Onsager's bound for Lv

In atomic units and in the continuum, 116 electrons around a fixed charge 116 have H = Σ (pᵢ²/2 − 116/rᵢ) + Σ 1/rᵢⱼ, with 6670 pairs. Bound the lowest energy E.

Final and intermediate bounds are rounded outwards (lower ones down, upper ones up), with their coefficients rounded in the safe direction. Gaps and percentages come from the printed numbers.

1. Bare shells. The repulsion is positive and can be dropped. The levels −6728/n², with 2n² places each, fill as 2, 8, 18, 32, 50, 6, so E ≥ −6728·(2 + 8/4 + 18/9 + 32/16 + 50/25 + 6/36) = −205204/3 ≥ −68410.

2. Screened shells. Let v = δ/(e^(δr) − 1). Lowering the centrifugal 1/r² to v² + δv makes −116v solvable (Eckart), with levels −(116/n − nδ/2)²/2 for all ℓ < n. Once n²δ ≥ 232 a level counts as 0, which is higher. Their filled sum is at least
S = −(116 − δ/2)² − 4(58 − δ)² − 9(116/3 − 3δ/2)² − 16(29 − 2δ)² − 25(23.2 − 5δ/2)² = −67280 + 6380δ − 979δ²/4, if δ ≥ 58/9, which unbinds n = 6 and leaves 6 of the 116 at zero energy.
A cloud with potential Q(1/r − v) turns p²/2 − 116/r into Q/116 of the screened operator plus 1 − Q/116 of the bare one, and each is filled separately.

3. One kernel for everything. The kernel w = 1/r − v has a positive Fourier transform (Mathieu's inequality), and w(0) = δ/2. So the w-energy of 116 unit charges and a central −Q, self-energies included, isn't negative: Σ 1/rᵢⱼ ≥ QΣ w(rᵢ) − (116 + Q²)δ/4. Here and below, the rows show the best Q from a scan of integers, and a few others.
Q = 58: E ≥ (1/2)S − (1/2)·68410 − (116/4 + 3364/4)δ ≥ −67850 + 2320δ − 122.4δ², at least −56860 for δ = 9.5.
Q = 76: E ≥ (19/29)S − (10/29)·68410 − (116/4 + 5776/4)δ ≥ −67670 + 2707δ − 160.4δ², at least −56250 for δ = 8.4.
Q = 116: E ≥ S − (116/4 + 13456/4)δ ≥ −67280 + 2987δ − 244.8δ², at least −58210 for δ = 6.5.

4. Onsager's inequality. The kernel (1 − e^(−μr))/r < 1/r is positive definite, and completing its square about a potential u(r)/r with u(0) = 0 gives Σ 1/rᵢⱼ ≥ Σ u(rᵢ)/rᵢ − ½∫(u′² + u″²/μ²)dr − 58μ. For u = Q(1 − rv) the integral term is Q²(δ + δ³/(5μ²))(15 − π²)/36, and (15 − π²)/36 < 1/7. The best μ/δ is near (Q²/1015)^(1/3).
Q = 58, μ = 1.5δ: E ≥ (1/2)S − (1/2)·68410 − (3364/7 + 3364/(35·1.5²) + 116·1.5/2)δ ≥ −67850 + 2579δ − 122.4δ², at least −54300 for δ = 11.
Q = 87, μ = 2δ: E ≥ (3/4)S − (1/4)·68410 − (7569/7 + 7569/(35·2²) + 116·2/2)δ ≥ −67570 + 3533δ − 183.6δ², at least −50580 for δ = 9.6.
Q = 116, μ = 2.4δ: E ≥ S − (13456/7 + 13456/(35·2.4²) + 116·2.4/2)δ ≥ −67280 + 4251δ − 244.8δ², at least −48830 for δ = 8.7.

5. A trial state. For this bound, take the filling 1s² 2p⁶ 2s² 3d¹⁰ 3s² 3p⁶ 4f¹⁴ 4s² 4p⁶ 4d¹⁰ 5g¹⁸ 5s² 5p⁶ 5d¹⁰ 5f¹⁴ 6h⁶, which needn't be the atom's own. Average over determinants and drop exchange. By Newton's theorem each pair repels by at most ⟨1/r⟩ of its later member, so each subshell sees a point charge Z* and can be hydrogenic. Within a nodeless one there is a further factor 1 − C(4n, 2n)/16ⁿ, at most 5/8 for 1s, 0.73 for 2p, 0.78 for 3d, 0.81 for 4f, 0.83 for 5g and 0.84 for 6h. Some combination of hydrogenic 4f and 5f is orthogonal to the 4f already chosen, and serves as 5f with energy at most −Z*²/50; likewise for 2s, 3s, 3p, 4s, 4p, 4d, 5s, 5p and 5d.
1s²: Z* = 116 − 5/16 = 115.6875, energy −2·115.6875²/2 ≤ −13383
2p⁶: Z* = 116 − 2 − 2.5·0.73 = 112.175, energy −6·112.175²/8 ≤ −9437
2s²: Z* = 116 − 8 − 0.5 = 107.5, energy −2·107.5²/8 ≤ −2889
3d¹⁰: Z* = 116 − 10 − 4.5·0.78 = 102.49, energy −10·102.49²/18 ≤ −5835
3s²: Z* = 116 − 20 − 0.5 = 95.5, energy −2·95.5²/18 ≤ −1013
3p⁶: Z* = 116 − 22 − 2.5 = 91.5, energy −6·91.5²/18 ≤ −2790
4f¹⁴: Z* = 116 − 28 − 6.5·0.81 = 82.735, energy −14·82.735²/32 ≤ −2994
4s²: Z* = 116 − 42 − 0.5 = 73.5, energy −2·73.5²/32 ≤ −337
4p⁶: Z* = 116 − 44 − 2.5 = 69.5, energy −6·69.5²/32 ≤ −905
4d¹⁰: Z* = 116 − 50 − 4.5 = 61.5, energy −10·61.5²/32 ≤ −1181
5g¹⁸: Z* = 116 − 60 − 8.5·0.83 = 48.945, energy −18·48.945²/50 ≤ −862
5s²: Z* = 116 − 78 − 0.5 = 37.5, energy −2·37.5²/50 ≤ −56
5p⁶: Z* = 116 − 80 − 2.5 = 33.5, energy −6·33.5²/50 ≤ −134
5d¹⁰: Z* = 116 − 86 − 4.5 = 25.5, energy −10·25.5²/50 ≤ −130
5f¹⁴: Z* = 116 − 96 − 6.5 = 13.5, energy −14·13.5²/50 ≤ −51
6h⁶: Z* = 116 − 110 − 2.5·0.84 = 3.9, energy −6·3.9²/72 ≤ −1.2
The sum is −41998.2, and rounding up, E ≤ −41990.

Result: −48830 ≤ E ≤ −41990. Relative to the trial state's total binding, 41990, the gaps are 62.9% (no repulsion), 34.0% (Onsager, one kernel) and 16.3% (Onsager). Screening with Q = 116 closes 74.1% of the first gap.

Uncertified slack: at Q = 116 and δ = 8.7 the true one-particle levels are 1s² −6233, 2s² −1215, 2p⁶ −1209, 3s² −328, 3p⁶ −322, 3d¹⁰ −310, 4s² −67, 4p⁶ −62, 4d¹⁰ −52, 4f¹⁴ −34, 5s² −1.1, with 54 left near zero. They sum to about −29342, against S ≈ −30299, so step 2 loses 957. A numerical mean field with exchange gives −44488, which is 2498 below the trial bound. That leaves 3385 of the gap 6840 to Onsager's step and that estimate's own error.

Second case. Onsager's bound for Ts⁺. 116 electrons around a fixed charge 117 have H = Σ (pᵢ²/2 − 117/rᵢ) + Σ 1/rᵢⱼ, with 6670 pairs.

1. Bare shells. The levels −13689/(2n²), with 2n² places each, fill as 2, 8, 18, 32, 50, 6, so E ≥ −(13689/2)·(2 + 8/4 + 18/9 + 32/16 + 50/25 + 6/36) = −278343/4 ≥ −69590.

2. Screened shells. Their filled sum is at least
S = −(117 − δ/2)² − 4(117/2 − δ)² − 9(39 − 3δ/2)² − 16(117/4 − 2δ)² − 25(23.4 − 5δ/2)² = −68445 + 6435δ − 979δ²/4, if δ ≥ 13/2, which unbinds n = 6 and leaves 6 of the 116 at zero energy.

3. Onsager's inequality. The kernel (1 − e^(−μr))/r < 1/r is positive definite, and completing its square about a potential u(r)/r with u(0) = 0 gives Σ 1/rᵢⱼ ≥ Σ u(rᵢ)/rᵢ − ½∫(u′² + u″²/μ²)dr − 58μ. The best μ/δ is near (Q²/1015)^(1/3).
Q = 58, μ = 1.5δ: E ≥ (58/117)S − (59/117)·69590 − (3364/7 + 3364/(35·1.5²) + 116·1.5/2)δ ≥ −69030 + 2579δ − 121.4δ², at least −55360 for δ = 11.
Q = 87, μ = 2δ: E ≥ (29/39)S − (10/39)·69590 − (7569/7 + 7569/(35·2²) + 116·2/2)δ ≥ −68740 + 3533δ − 182.0δ², at least −51600 for δ = 9.7.
Q = 116, μ = 2.4δ: E ≥ (116/117)S − (1/117)·69590 − (13456/7 + 13456/(35·2.4²) + 116·2.4/2)δ ≥ −68460 + 4251δ − 242.7δ², at least −49850 for δ = 8.8.
Q = 117, μ = 2.4δ: E ≥ S − (13689/7 + 13689/(35·2.4²) + 116·2.4/2)δ ≥ −68450 + 4272δ − 244.8δ², at least −49820 for δ = 8.7.

4. A trial state.
1s²: Z* = 117 − 5/16 = 116.6875, energy −2·116.6875²/2 ≤ −13615
2p⁶: Z* = 117 − 2 − 2.5·0.73 = 113.175, energy −6·113.175²/8 ≤ −9606
2s²: Z* = 117 − 8 − 0.5 = 108.5, energy −2·108.5²/8 ≤ −2943
3d¹⁰: Z* = 117 − 10 − 4.5·0.78 = 103.49, energy −10·103.49²/18 ≤ −5950
3s²: Z* = 117 − 20 − 0.5 = 96.5, energy −2·96.5²/18 ≤ −1034
3p⁶: Z* = 117 − 22 − 2.5 = 92.5, energy −6·92.5²/18 ≤ −2852
4f¹⁴: Z* = 117 − 28 − 6.5·0.81 = 83.735, energy −14·83.735²/32 ≤ −3067
4s²: Z* = 117 − 42 − 0.5 = 74.5, energy −2·74.5²/32 ≤ −346
4p⁶: Z* = 117 − 44 − 2.5 = 70.5, energy −6·70.5²/32 ≤ −931
4d¹⁰: Z* = 117 − 50 − 4.5 = 62.5, energy −10·62.5²/32 ≤ −1220
5g¹⁸: Z* = 117 − 60 − 8.5·0.83 = 49.945, energy −18·49.945²/50 ≤ −898
5s²: Z* = 117 − 78 − 0.5 = 38.5, energy −2·38.5²/50 ≤ −59
5p⁶: Z* = 117 − 80 − 2.5 = 34.5, energy −6·34.5²/50 ≤ −142
5d¹⁰: Z* = 117 − 86 − 4.5 = 26.5, energy −10·26.5²/50 ≤ −140
5f¹⁴: Z* = 117 − 96 − 6.5 = 14.5, energy −14·14.5²/50 ≤ −58
6h⁶: Z* = 117 − 110 − 2.5·0.84 = 4.9, energy −6·4.9²/72 ≤ −2.0
The sum is −42863, and rounding up, E ≤ −42860.

Result: −49820 ≤ E ≤ −42860. Relative to the trial state's total binding, 42860, the gaps are 62.4% (no repulsion) and 16.2% (Onsager). Screening with Q = 117 closes 74.0% of the first gap.

Uncertified slack: at Q = 117 and δ = 8.7 the true one-particle levels are 1s² −6345, 2s² −1240, 2p⁶ −1234, 3s² −337, 3p⁶ −331, 3d¹⁰ −318, 4s² −70, 4p⁶ −65, 4d¹⁰ −54, 4f¹⁴ −37, 5s² −1.4, with 54 left near zero. They sum to about −30005, against S ≈ −30986, so step 2 loses 981. A numerical mean field with exchange gives −45401, which is 2541 below the trial bound. That leaves 3438 of the gap 6960 to Onsager's step and that estimate's own error.